Six spin-polarized electrons on Haldane's sphere at 2l = 11 with gate-screened repulsion in the n = 1 level

N = 6 spin-polarized electrons share the 12 orbitals of one Landau level on a sphere, a finite shell with l = 11/2. That is the value 2l = (5/2) N − 4 of Jain's ν = 2/5 state. With n_m the number of pairs of angular momentum 2l − m (m odd), and Haldane's pseudopotentials V_m as coefficients,
H = 0.4332 n₁ + 0.3366 n₃ + 0.2399 n₅ + 0.2017 n₇ + 0.1837 n₉ + 0.177 n₁₁.
These are the rounded values for 1/r − 1/√(r² + 100) (in units of e²/εℓ) in the n = 1 Landau level, with r the chord in magnetic lengths ℓ and radius √(9/2). There is no neutralizing background. Bound the ground-state energy E.

Bounds are rounded outwards (lower ones down, upper ones up), and the certificate's constant down. Gaps come from the printed numbers.

The 6 numbers n_m ≥ 0 sum to 15. Spread evenly over the pair states they give 4.738, the mean energy of all 924 states. The occupations 100001111100 of the L_z orbitals give E ≤ 4.509. An unrestricted determinant (0.1 s) gives E ≤ 4.496. The best vector in 58 occupation states (10 ms) gives E ≤ 4.398. Gaps to the best upper bound are given as shares of the 0.340 gained below that mean.

Minimizing ⟨H⟩ over mean n_m, under conditions that every state obeys, bounds E from below. The rank-k density multipole has the square G_k = 6 + 2 Σ R_k(m) n_m ≥ 0, where the 6j symbol in R_k(m) = 12(−1)^m{11/2 11/2 11−m; 11/2 11/2 k} makes it a polynomial in x = (11 − m)(12 − m)/71.5 − 1: R₁ = x, R₂ = (429 x² + 6 x − 143)/280.
With G₁ alone, the minimum 4.246 has n₁ = 57/17 and n₅ = 198/17, where R₁ ≈ 0.538, −0.413 and G₁ = 0. Dually, with rounded multipliers, every V_m ≥ 0.3237 + 0.2032 R₁, and Σ R_k n_m ≥ −3, so E ≥ 15·0.3237 − 3·0.2032 ≥ 4.245.
With G₁ and G₂ alone, the minimum 4.254 has n₁ = 117/34, n₅ ≈ 11.42 and n₁₁ = 1/7, where R₂ ≈ −0.055, −0.259, 1.000 and G₁ = G₂ = 0. Dually, again with rounded multipliers, every V_m ≥ 0.3307 + 0.1945 R₁ + 0.0408 R₂, so E ≥ 15·0.3307 − 3·0.2353 ≥ 4.254.
With G₁, …, G₅ alone, the minimum 4.304 has n₁ ≈ 2.96, n₃ ≈ 1.97, n₅ ≈ 8.60 and n₇ ≈ 1.47, where R₅ ≈ −0.333, 0.168, −0.340, 0.390 and G₁ = G₂ = G₅ = 0.
With G₁, …, G₁₀ alone, the minimum 4.327 has n₁ ≈ 3.93, n₃ ≈ 0.787, n₅ ≈ 7.75, n₇ ≈ 2.05 and n₉ ≈ 0.484, where R₉ ≈ −0.003, −0.083, −0.388, −0.055, 0.403 and G₁ = G₄ = G₅ = G₉ = 0.
Each row gives the bound, and the multipole that its minimum violates most, both from unrounded n_m.
conditions | E ≥ | gap | worst multipole | time
G_k, k ≤ 1 | 4.246 | 45% | G₅ = −4.1 | <1 ms
G_k, k ≤ 2 | 4.254 | 42% | G₅ = −4.3 | <1 ms
G_k, k ≤ 3 | 4.254 | 42% | G₅ = −4.3 | <1 ms
G_k, k ≤ 4 | 4.254 | 42% | G₅ = −4.3 | <1 ms
G_k, k ≤ 5 | 4.304 | 28% | G₉ = −1.2 | <1 ms
G_k, k ≤ 6 | 4.304 | 28% | G₉ = −1.2 | <1 ms
G_k, k ≤ 8 | 4.304 | 28% | G₉ = −1.2 | <1 ms
G_k, k ≤ 10 | 4.327 | 21% | all ≥ 0 | 1 ms
Onsager's choice, subtracting the potential's own multipole expansion, gives 3.664 (gap 216%).

A rounded certificate for the full linear program subtracts
0.0934 G₁ + 0.0012 G₄ + 0.0039 G₅ + 0.0216 G₉
from H, leaving the constant −0.72060 and pair energies ≥ 0.33648. So E ≥ 15·0.33648 − 0.72060 ≥ 4.326. The best trial state's excess of 0.072 over that sits, by unrounded values, in G₉ (87%), G₅ (7%) and G₄ (4%), with the other 2% in smaller terms. The unrounded certificate, which isn't printed, proves the stronger 4.327.

For cubic O, O†O + OO† has no three-body part, so it constrains the n_m too. Its positivity for O = a†a†a† (T1: 12 blocks up to 2×2, 20 ms) gives 4.378 (gap 5.9%). Adding O = a†a†a (T2: 16 blocks up to 6×6, 50 ms) gives 4.379 (gap 5.6%). In all, 4.379 ≤ E ≤ 4.398, with the lower bound from the run with T2, whose own certificate isn't printed.

The mean n_m at each optimum, and the structure factor from all the unrounded n_m (uncertified):
m | x | spread evenly | linear program | + T1, T2 | best trial
1 | 0.54 | 4.77 | 3.93 | 3.83 | 4.19
3 | 0.01 | 3.86 | 0.79 | 1.97 | 1.68
5 | −0.41 | 2.95 | 7.75 | 5.99 | 5.55
7 | −0.72 | 2.05 | 2.05 | 1.71 | 1.56
9 | −0.92 | 1.14 | 0.48 | 1.49 | 2.02
11 | −1.00 | 0.23 | 0 | 0.01 | 0
G_k/6 for k = 1, …, 11, linear program: 0, 0.43, 1.64, 0, 0, 1.25, 1.34, 0.39, 0, 0.23, 0.71.
+ T1, T2: 0.00, 0.61, 1.16, 0.36, 0.23, 0.93, 1.22, 0.25, 0.33, 0.36, 0.54.
Best trial: 0.00, 0.81, 0.95, 0.35, 0.21, 0.85, 1.31, 0.20, 0.48, 0.40, 0.45.

Adding ⟨H⟩ ≤ 4.398 and extremizing each quantity proves that every ground state has 3.26 ≤ ⟨n₁⟩ ≤ 4.21, 1.66 ≤ ⟨n₃⟩ ≤ 3.44, 3.25 ≤ ⟨G₇⟩ ≤ 7.88 and G₁ ≤ 0.257. As L(L + 1) = 35.75 G₁, its angular momentum is L ≤ 2, out of a possible 18.